Local energies for Rydberg atoms with blockade on an open ladder of four rungs

The bonds ⟨ij⟩ are 1–2, 1–3, 2–4, 3–4, 3–5, 4–6, 5–6, 5–7, 6–8, 7–8. Each atom is 0 or 1 (excited, at energy δ), and bonded atoms are never both excited. Each allowed flip has amplitude −g. Enclose the lowest eigenvalue E₀ for
  (a) g = 1 on sites 1, 2, 7, 8 and 2 elsewhere; δ = −2 on sites 1, 2, 7, 8 and 0 elsewhere
  (b) g = 1; δ = −2

Bounds are rounded outwards (lower ones down, upper ones up). Percentages come from the rounded numbers as printed.

(a) No off-diagonal element is positive, so by Perron–Frobenius some ground state is nonnegative and has every symmetry. Up to the site permutations (1 2)(3 4)(5 6)(7 8) and (1 7)(2 8)(3 5)(4 6), the amplitudes (with their weights) are ψ₁ on 00000000 (1), ψ₂ on 10000000 (4), ψ₃ on 00100000 (4), ψ₄ on 10010000 (4), ψ₅ on 10001000 (4), ψ₆ on 10000100 (4), ψ₇ on 10000010 (2), ψ₈ on 10000001 (2), ψ₉ on 00100100 (2), ψ₁₀ on 10011000 (4), ψ₁₁ on 10010010 (4), ψ₁₂ on 10010001 (4), ψ₁₃ on 10011001 (2). The weight w counts the configurations that share an amplitude. H is symmetric for the squared norm Σ wψ², and ⟨H⟩ = Σ wψ(Hψ)/Σ wψ². On the amplitudes, H acts as
  (Hψ)₁ = −4ψ₂ − 8ψ₃
  (Hψ)₂ = −ψ₁ − 2ψ₂ − 2ψ₄ − 2ψ₅ − 2ψ₆ − ψ₇ − ψ₈
  (Hψ)₃ = −2ψ₁ − ψ₄ − ψ₅ − ψ₆ − 2ψ₉
  (Hψ)₄ = −2ψ₂ − ψ₃ − 2ψ₄ − 2ψ₁₀ − ψ₁₁ − ψ₁₂
  (Hψ)₅ = −2ψ₂ − ψ₃ − 2ψ₅ − 2ψ₁₀ − ψ₁₂
  (Hψ)₆ = −2ψ₂ − ψ₃ − 2ψ₆ − ψ₁₁
  (Hψ)₇ = −2ψ₂ − 4ψ₇ − 4ψ₁₁
  (Hψ)₈ = −2ψ₂ − 4ψ₈ − 4ψ₁₂
  (Hψ)₉ = −4ψ₃ − 2ψ₁₀
  (Hψ)₁₀ = −2ψ₄ − 2ψ₅ − ψ₉ − 2ψ₁₀ − ψ₁₃
  (Hψ)₁₁ = −ψ₄ − ψ₆ − 2ψ₇ − 4ψ₁₁
  (Hψ)₁₂ = −ψ₄ − ψ₅ − 2ψ₈ − 4ψ₁₂ − 2ψ₁₃
  (Hψ)₁₃ = −2ψ₁₀ − 4ψ₁₂ − 4ψ₁₃
The row sums are −12, −11, −7, −9, −8, −6, −10, −10, −6, −8, −8, −10, −10, so E₀ ≥ −12 (Gershgorin).

For any positive ψ, the lowest level is a weighted average of the entry-by-entry ratios Hψ/ψ, as the overlap of ψ with that nonnegative ground state shows. So the least ratio is a lower bound (Barta), while ⟨H⟩ is an upper bound. ψ = (5, 5, 3, 4, 4, 3, 4, 6, 3, 4, 3, 6, 6) gives Hψ = (−44, −47, −27, −38, −35, −22, −38, −58, −20, −33, −27, −56, −56), with ratios of about −8.8, −9.4, −9, −9.5, −8.75, −7.33, −9.5, −9.67, −6.67, −8.25, −9, −9.33, −9.33. The least gives E₀ ≥ −29/3 ≥ −9.6667, and ⟨H⟩ = (−220 − 940 − 324 − 608 − 560 − 264 − 304 − 696 − 120 − 528 − 324 − 1344 − 672)/(25 + 100 + 36 + 64 + 64 + 36 + 32 + 72 + 18 + 64 + 36 + 144 + 72) = −6904/763 ≤ −9.0484.

ψ = (13, 14, 7, 11, 10, 6, 12, 20, 5, 9, 8, 19, 18) gives Hψ = (−112, −127, −63, −102, −92, −55, −108, −184, −46, −83, −73, −173, −166), with ratios of about −8.62, −9.07, −9, −9.27, −9.2, −9.17, −9, −9.2, −9.2, −9.22, −9.125, −9.11, −9.22. The least gives E₀ ≥ −102/11 ≥ −9.2728, and ⟨H⟩ = (−1456 − 7112 − 1764 − 4488 − 3680 − 1320 − 2592 − 7360 − 460 − 2988 − 2336 − 13148 − 5976)/(169 + 784 + 196 + 484 + 400 + 144 + 288 + 800 + 50 + 324 + 256 + 1444 + 648) ≤ −9.1331.

Hence −9.2728 ≤ E₀ ≤ −9.1331, a gap of 2.7% of the trial energy's depth below the best unsymmetrized configuration (at −4). Numerically (uncertified) E₀ ≈ −9.1360, so the lower bound has 98% of the slack.

(b) Now
  (Hψ)₁ = −4ψ₂ − 4ψ₃
  (Hψ)₂ = −ψ₁ − 2ψ₂ − ψ₄ − ψ₅ − ψ₆ − ψ₇ − ψ₈
  (Hψ)₃ = −ψ₁ − 2ψ₃ − ψ₄ − ψ₅ − ψ₆ − ψ₉
  (Hψ)₄ = −ψ₂ − ψ₃ − 4ψ₄ − ψ₁₀ − ψ₁₁ − ψ₁₂
  (Hψ)₅ = −ψ₂ − ψ₃ − 4ψ₅ − ψ₁₀ − ψ₁₂
  (Hψ)₆ = −ψ₂ − ψ₃ − 4ψ₆ − ψ₁₁
  (Hψ)₇ = −2ψ₂ − 4ψ₇ − 2ψ₁₁
  (Hψ)₈ = −2ψ₂ − 4ψ₈ − 2ψ₁₂
  (Hψ)₉ = −2ψ₃ − 4ψ₉ − 2ψ₁₀
  (Hψ)₁₀ = −ψ₄ − ψ₅ − ψ₉ − 6ψ₁₀ − ψ₁₃
  (Hψ)₁₁ = −ψ₄ − ψ₆ − ψ₇ − 6ψ₁₁
  (Hψ)₁₂ = −ψ₄ − ψ₅ − ψ₈ − 6ψ₁₂ − ψ₁₃
  (Hψ)₁₃ = −2ψ₁₀ − 2ψ₁₂ − 8ψ₁₃
The row sums are −8, −8, −7, −9, −8, −7, −8, −8, −8, −10, −9, −10, −12, so E₀ ≥ −12.

ψ = (1, 1, 1, 2, 1, 1, 1, 1, 1, 2, 1, 2, 4) gives Hψ = (−8, −9, −8, −15, −10, −7, −8, −10, −10, −20, −10, −20, −40), with ratios −8, −9, −8, −7.5, −10, −7, −8, −10, −10, −10, −10, −10, −10. The least gives E₀ ≥ −10, and ⟨H⟩ = (−8 − 36 − 32 − 120 − 40 − 28 − 16 − 20 − 20 − 160 − 40 − 160 − 320)/(1 + 4 + 4 + 16 + 4 + 4 + 2 + 2 + 2 + 16 + 4 + 16 + 32) = −1000/107 ≤ −9.3457.

ψ = (6, 7, 7, 13, 12, 4, 5, 12, 12, 27, 6, 27, 63) gives Hψ = (−56, −66, −61, −126, −116, −36, −46, −116, −116, −262, −58, −262, −612), with ratios of about −9.33, −9.43, −8.71, −9.69, −9.67, −9, −9.2, −9.67, −9.67, −9.70, −9.67, −9.70, −9.71. The least gives E₀ ≥ −68/7 ≥ −9.7143, and ⟨H⟩ = (−336 − 1848 − 1708 − 6552 − 5568 − 576 − 460 − 2784 − 2784 − 28296 − 1392 − 28296 − 77112)/(36 + 196 + 196 + 676 + 576 + 64 + 50 + 288 + 288 + 2916 + 144 + 2916 + 7938) ≤ −9.6850.

Hence −9.7143 ≤ E₀ ≤ −9.6850, a gap of 1.7% of the trial energy's depth below the best unsymmetrized configuration (at −8). Numerically E₀ ≈ −9.6891, so the lower bound has 86% of the slack.